Which solvable potential comes closest to the Buckingham polarization potential?

In the continuum in three dimensions, H = −∇² + V(r) (ħ = 1, mass ½), with V(r) = −6/(1 + r²)². With n radial nodes, bound the level (n = 0, ℓ = 0) by pointwise comparison with solvable potentials. Errors, in brackets, are relative to the binding energy.

Bounds are rounded outwards (lower ones down, upper ones up). Errors and the gap come from the printed numbers.

Let U be V plus the centrifugal term. If U − W ≥ c everywhere, min–max puts each level above c plus W's level, and U − W ≤ c puts it below. Each c is proved in interval arithmetic, for rounded parameters. Only some of the forms tried are listed. On each side the last is the best, leaving aside any that barely improves on a simpler one. Errors are measured from the middle of the node count's interval.

For n = 0, ℓ = 0, U = −6/(1 + r²)², and a validated node count gives −0.3393 < E < −0.3392.
- The Pöschl–Teller form, W = α²s(s − 1)/sinh²(αr) − α²b(b + 1) sech²(αr), has the level −α²(b − s − 2n)² if b > s + 2n. With α = 1.3, s = 0.98 and b = 1.37: W = −0.033124/sinh²(1.3r) − 5.487261 sech²(1.3r) and U − W ≥ −0.1393, tightest at r ≈ 1.6. Adding −(1.3·0.39)² ≈ −0.2570 gives E ≥ −0.397 (17%).
- The Kratzer form, W = s(s − 1)/r² − b/r, has the level −b²/(2n + 2s)². With s = 1.3 and b = 3.23: W = 0.39/r² − 3.23/r and U − W ≤ 1.4256, tightest at r ≈ 0.28 and 1.3. Adding −(3.23/2.6)² ≈ −1.5433 gives E ≤ −0.117 (66%).
- Pöschl–Teller, with α = 1.3, s = 1 and b = 1.39: W = −5.614349 sech²(1.3r) and U − W ≤ 0, tightest at r ≈ 0.71 and ∞. Adding −(1.3·0.39)² ≈ −0.2570 gives E ≤ −0.257 (24%).
The gap is 41%. This is how far the two best curves lie from U:
r | 0.31 | 0.69 | 1.4 | 2.5 | 4.3
probability inside r | 2% | 15% | 52% | 85% | 98%
Pöschl–Teller, below | 0.023 | 0.101 | 0.005 | 0.058 | 0.124
Pöschl–Teller, above | 0.201 | 0.008 | 0.125 | 0.080 | 0.015